Bounds on the charge gap of an acyclic C₉H₁₁ non-Kekulé triradical in the Hubbard model

The molecule is C₉H₁₁, with the SMILES [CH2]C(=C)C=CC=C([CH2])[CH2]. Its nine carbons, numbered in that order, have one π orbital each, and the eight bonds are 1–2–3, 4–5–6–7–8, 2–4 and 7–9. The Hamiltonian is H = −t Σ hᵢⱼ + U Σ nᵢ↑nᵢ↓, where hᵢⱼ = Σσ (c†ᵢσ cⱼσ + h.c.) hops along a bond. Here t = 1 and U = 2, so energies are in units of t.

E(N) is the lowest energy of this finite lattice model with N π electrons and any spin. We bound Δ = E(10) + E(8) − 2E(9), the model's ionization energy less its electron affinity.

Bounds are rounded outwards (lower ones down, upper ones up). Differences and percentages come from the printed numbers.

The Hückel levels are ±2, ±1.732, ±1 and 0 (three times), so nine free electrons leave an open shell, with three in the three orbitals at 0. The graph is bipartite, so particle–hole symmetry gives E(10) = E(8) + 2.

energy | N = 8 | N = 9 | N = 10 | second difference
free electrons | −9.464 | −9.464 | −9.464 | 0.000
least interaction energy | 0 | 0 | 2 | 2
best determinant found (upper bounds) | −6.574 | −5.997 | −4.574 | 0.846
Lanczos vector (upper bounds) | −6.989 | −6.355 | −4.989 | 0.732

The Lanczos vectors have spins 0, 3/2 and 0. To prove Δ > 0, lower bounds on E(8) and E(10) must add up to more than 2×(−6.355) = −12.710. For each N we minimize ⟨H⟩ over moments for which ⟨A†B⟩ is a positive semidefinite matrix and ⟨A†(Σnᵢ − N)⟩ = 0, averaging over the eight permutations of the atoms that preserve H, and verify the dual solution in interval arithmetic. For N = 9 every multiplet has a member with total Sᶻ = ½, so that is fixed too. Rung 0 draws A and B from 1, cᵢσ, nᵢ, nᵢ↑nᵢ↓, cᵢ↑cᵢ↓ and the spins Sᵢ, and each later rung adds a family, all together with adjoints, spin-rotated images and i ↔ j.

rung | added | most moments | seconds | E(8) ≥ | E(9) ≥ | E(10) ≥ | Δ ≥ | Δ ≤
0 | – | 108 | 0.4 | −9.465 | −9.465 | −7.465 | −4.220 | 6.952
1 | nᵢ↓cᵢ↑ on the 9 atoms | 143 | 0.4 | −7.648 | −6.927 | −5.648 | −0.586 | 1.876
2 | Sᶻᵢcⱼ↑ + S⁻ᵢcⱼ↓ on the 8 bonds | 247 | 0.8 | −7.278 | −6.543 | −5.278 | 0.154 | 1.108
3 | Sᶻᵢcₖ↑ + S⁻ᵢcₖ↓ on the 9 pairs i, k two bonds apart | 413 | 1.5 | −7.118 | −6.452 | −5.118 | 0.474 | 0.926
4 | c†ᵢσ cⱼσ′ and cᵢσ cⱼσ′ on the 8 bonds | 533 | 2.1 | −7.115 | −6.451 | −5.115 | 0.480 | 0.924
5 | c†ⱼ↓cᵢ↑cᵢ↓ on the 8 bonds | 709 | 3.3 | −7.082 | −6.440 | −5.082 | 0.546 | 0.902
6 | nᵢcⱼ↑ on the 8 bonds | 925 | 7.1 | −7.063 | −6.421 | −5.063 | 0.584 | 0.864
7 | the spin-½ parts of c†cc, one factor per atom, on the 9 connected triples | 1771 | 34 | −7.021 | −6.399 | −5.021 | 0.668 | 0.820

Rung 2 is the first to prove Δ > 0. By the last, nine electrons are favoured over both 8 and 10 for every chemical potential between −6.355 + 7.021 = 0.666 and −5.021 + 6.355 = 1.334. Rung 7 shows that the determinants' 0.846 is too high. The last brackets on the three energies are 0.032, 0.044 and 0.032 wide, which makes that on Δ 0.152 wide, or 21% of the trial states' |Δ|.

Rung 7 gives these bounds when it is told less about the sector.

rung 7 with | E(8) ≥ | E(9) ≥ | E(10) ≥ | Δ ≥ | Δ ≤
no condition on Sᶻ | −7.021 | −6.400 | −5.021 | 0.668 | 0.822
only ⟨Σnᵢ⟩ = N | −7.021 | −6.400 | −5.021 | 0.668 | 0.822

These are some of the last rung's uncertified moments, with the symmetry-averaged trial states' in brackets.

moment | N = 8 | N = 9 | N = 10
⟨n₁⟩ | 0.915 (0.928) | 1.000 (1.000) | 1.085 (1.072)
⟨n₂⟩ | 0.935 (0.943) | 1.000 (1.000) | 1.065 (1.057)
⟨n₄⟩ | 0.784 (0.751) | 1.000 (1.000) | 1.216 (1.249)
⟨n₅⟩ | 0.902 (0.898) | 1.000 (1.000) | 1.098 (1.102)
Σ⟨nᵢ↑nᵢ↓⟩ | 0.932 (0.953) | 1.231 (1.252) | 1.932 (1.953)

For other values of U rung 7 gives:

U | E(8) | E(9) | E(10) | Δ ≥ | trial Δ | Δ ≤
1 | [−8.088, −8.074] | [−7.778, −7.758] | [−7.088, −7.074] | 0.340 | 0.368 | 0.408
4 | [−5.578, −5.502] | [−4.458, −4.391] | [−1.578, −1.502] | 1.626 | 1.778 | 1.912
8 | [−4.168, −4.053] | [−2.576, −2.528] | [3.832, 3.947] | 4.720 | 4.950 | 5.046
16 | [−3.164, −3.080] | [−1.348, −1.319] | [12.836, 12.920] | 12.310 | 12.478 | 12.536